A ring of 23 squares around 1/10 of a flux quantum

· A B C D E
F G H ○ I ·
J ○ ○ ○ K ·
L M ○ N O ·
P Q R S T ·
U V W · · ·

A flux f = 1/10 threads the hole ○, and the lettered unit squares are field-free, with Neumann walls. Bound the lowest eigenvalue λ₁ of the continuum magnetic Laplacian.

Bounds, including those on the difference between two levels, are rounded outwards (lower ones down, upper ones up). Gaps and that difference come from the printed bounds.

For an upper bound, let ψ have constant modulus, and let its phase change only across the strips from the hole to the outside: C, I, J and K of length 1; AG, BH, LM, NO, NS and RW of length 2; FGH and MQV of length 3. They cross at right angles in G, H, M and N, and add like resistors, to Σ1/length = 23/3, so λ₁ ≤ (π/5)²/(23×23/3) ≤ 0.00224.

From below, split ψ into its means on the squares and a remainder, which costs at least π². That gives 1/λ₁ ≤ 1/a + 1/π², where a is the lowest level of the squares' graph Laplacian, with the phase π/5 on QR and VW. Less 0.00136, that matrix has these Gaussian pivots:

square | neighbours | diagonal | pivot
A | B G | 1.99864 | 1.999
B | A C H | 2.99864 | 2.498
C | B D | 1.99864 | 1.598
D | C E I | 2.99864 | 2.373
E | D | 0.99864 | 0.577
F | G J | 1.99864 | 1.999
G | A F H | 2.99864 | 1.861
H | B G | 1.99864 | 0.581
I | D K | 1.99864 | 1.162
J | F L | 1.99864 | 1.138
K | I O | 1.99864 | 1.119
L | J M P | 2.99864 | 2.105
M | L Q | 1.99864 | 1.524
N | O S | 1.99864 | 1.999
O | K N T | 2.99864 | 1.597
P | L Q U | 2.99864 | 2.372
Q | M P R V | 3.99864 | 2.614
R | Q S W | 2.99864 | 2.616
S | N R T | 2.99864 | 1.953
T | O S | 1.99864 | 0.479
U | P V | 1.99864 | 1.421
V | Q U W | 2.99864 | 1.376
W | R V | 1.99864 | 3.4×10⁻⁵

All 23 are positive, so a > 0.00136 and λ₁ ≥ 0.00135. On Crouzeix–Raviart triangles of diameter h:

h | edges | Liu's bound | linear Ritz | gap/Ritz | time
1 | 156 | 0.00151 | 0.00189 | 20% | 20 ms
1/2 | 588 | 0.00160 | 0.00175 | 8.6% | 40 ms
1/4 | 2280 | 0.001640 | 0.001700 | 3.5% | 80 ms
1/8 | 8976 | 0.001657 | 0.001681 | 1.4% | 0.4 s

Given Liu's bound on a higher level, Lehmann–Goerisch with quartic elements encloses two.

f | graph bound | given | λ₁ | λ₂ | strips' bound
1/10 | 0.00135 | λ₃ ≥ 0.209 | 0.001668 to 0.001669 | 0.1248 to 0.1249 | 3π²/13225 ≤ 0.00224
1/5 | 0.00541 | λ₃ ≥ 0.236 | 0.006642 to 0.006643 | 0.1035 to 0.1036 | 12π²/13225 ≤ 0.00896
3/10 | 0.0119 | λ₃ ≥ 0.265 | 0.01478 to 0.01479 | 0.08170 to 0.08171 | 27π²/13225 ≤ 0.0202
2/5 | 0.0208 | λ₃ ≥ 0.293 | 0.02560 to 0.02561 | 0.06223 to 0.06224 | 48π²/13225 ≤ 0.0359
9/20 | 0.0254 | λ₃ ≥ 0.303 | 0.03118 to 0.03120 | 0.05444 to 0.05445 | 243π²/52900 ≤ 0.0454
1/2 | 0.0279 | λ₃ ≥ 0.307 | 0.03419 to 0.03420 | 0.05069 to 0.05070 | 3π²/529 ≤ 0.0560

At f = 1/2 they avoid crossing by 0.0164 to 0.0166, and the lower quartic state has these probabilities, in percent and uncertified:

  · 1.6 0.9 0.1 0.1 0.2
3.4 2.1 1.3   ○ 0.7   ·
5.0   ○   ○   ○ 2.4   ·
6.8 7.3   ○ 5.2 4.3   ·
7.8 7.8 7.3 6.1 5.4   ·
8.3 8.1 7.8   ·   ·   ·